¹⁰³Sb in the d5/2–g7/2 shell model with a Gaussian force, spin 1/2

¹⁰³Sb is modelled as one proton and two neutrons outside an inert ¹⁰⁰Sn core, in the finite basis of the orbits 1d5/2 and 0g7/2 at ε = 0 and 0.2 MeV. They interact only through the force v exp(−r₁₂²/(0.6 b)²), for oscillator orbitals of length b, with v = −60, −60, 12 and 12 MeV in triplet-even, singlet-even, triplet-odd and singlet-odd states. Bound E, the lowest of the 8 levels with spin I = 1/2.

Bounds are rounded outwards (lower ones down, upper ones up). Gaps come from the printed numbers.

Diagonal elements of the interaction V, in MeV:
d5/2–d5/2, J = 0…5: −1.09, −0.58, −0.27, −0.41, −0.13, −0.80
d5/2–g7/2, J = 1…6: −1.23, −0.51, −0.36, −0.33, −0.17, −0.47 (T = 0) and 0.12, 0.02, 0.03, −0.10, 0.01, −0.39 (T = 1)
g7/2–g7/2, J = 0…7: −1.12, −0.64, −0.31, −0.36, −0.15, −0.39, −0.07, −0.89
Between J = 0 pairs in d5/2, g7/2, V ≈ [−1.09, −0.56; −0.56, −1.12].

Average over all determinants of protons (d5/2)¹, neutrons (d5/2)². Pair counts times means of the unrounded V, isospin 0 then 1, are (7/6)·(−0.642) + (11/6)·(−0.239) for d5/2–d5/2. With Σε = 0, this centroid, taken without regard to spin, is −1.19.

H is the sum over 3 pairs of V + (ε₁ + ε₂)/2, whose lowest eigenvalues, with their (J, T), are at least −1.571 (0, 1), −1.341 (1, 0), −0.809 (5, 0) and −0.687 (7, 0). So E ≥ 3·(−1.571) ≥ −4.72.

Minimizing ⟨H⟩ over two-body density matrices that obey necessary conditions gives a lower bound. Coupled to good angular momentum, the matrix has 43 entries, with ⟨I²⟩ = 3/4 and ⟨T²⟩ ≥ 3/4. D, Q and G require ⟨O†O⟩ ≥ 0 for O = aa, a†a† and a†a, and T1 and T2 require ⟨O†O + OO†⟩ ≥ 0 for a†a†a† and a†a†a, in blocks labelled by the rank and isospin of O. Where a row's optimum clearly violates a block not yet imposed, one is named.
conditions | blocks, largest size | E ≥ | gap | violated eigenvalue | time
D | 14, 3 | −4.11 | 180% | G(1, 0): −0.12 | 20 ms
DQ | 28, 3 | −4.11 | 180% | G(1, 0): −0.12 | 30 ms
DG | 30, 4 | −3.49 | 143% | T2(5/2, 1/2): −0.023 | 60 ms
DQG | 44, 4 | −3.49 | 143% | T2(5/2, 1/2): −0.023 | 60 ms
+T1 | 63, 17 | −3.49 | 143% | T2(5/2, 1/2): −0.023 | 0.2 s
+T2 | 84, 49 | −3.36 | 135% | – | 0.7 s
From above, diagonalization (137 states, 40 ms) gives −1.12. So −3.36 ≤ E ≤ −1.12 MeV, with the lower bound from the +T2 row, whose own certificate isn't printed. Gaps to that upper bound are shares of 1.66 MeV, the depth of V's lowest eigenvalue.

In the trial state, the DQG certificate's squares make up its gap of 2.37 MeV (G 83%, D 17%). Of its 16 G blocks, this matters most. Listed, from unrounded values, are the lowest eigenvalue at the DQ optimum, the MeV lost if the block is dropped, its squares' value in the trial state, and the main transitions in its leading square.
block | eigenvalue | loss | value | transitions
(3, 0) | −0.12 | 0.023 | 1.13 | 52% g7/2→g7/2, 42% d5/2→d5/2, 4% g7/2→d5/2

The orbits' occupations (uncertified), and the number of pairs in the fullest J = 0 isotriplet:
optimum | d5/2 | g7/2 | pairs
DQ | 1.46 | 1.54 | 2.32
DQG | 1.84 | 1.16 | 1.51
+T1 | 1.84 | 1.16 | 1.51
+T2 | 1.85 | 1.15 | 1.41
diagonalization | 2.72 | 0.28 | 0

The lowest level of each of these spins, with the same H, has these two lower bounds and upper bound:
I | DQG | +T2 | E ≤
1/2 | −3.49 | −3.36 | −1.12
3/2 | −3.50 | −3.36 | −1.45
5/2 | −3.51 | −3.31 | −2.75
7/2 | −3.51 | −3.22 | −2.51
9/2 | −3.48 | −3.10 | −1.46
11/2 | −3.23 | −2.92 | −1.15
13/2 | −2.92 | −2.69 | −1.41
These figures can't order I = 1/2, 3/2, 7/2, 9/2 or 11/2 against I = 5/2. Above the I = 5/2 level, I = 13/2 lies at 0.06 to 1.90 MeV.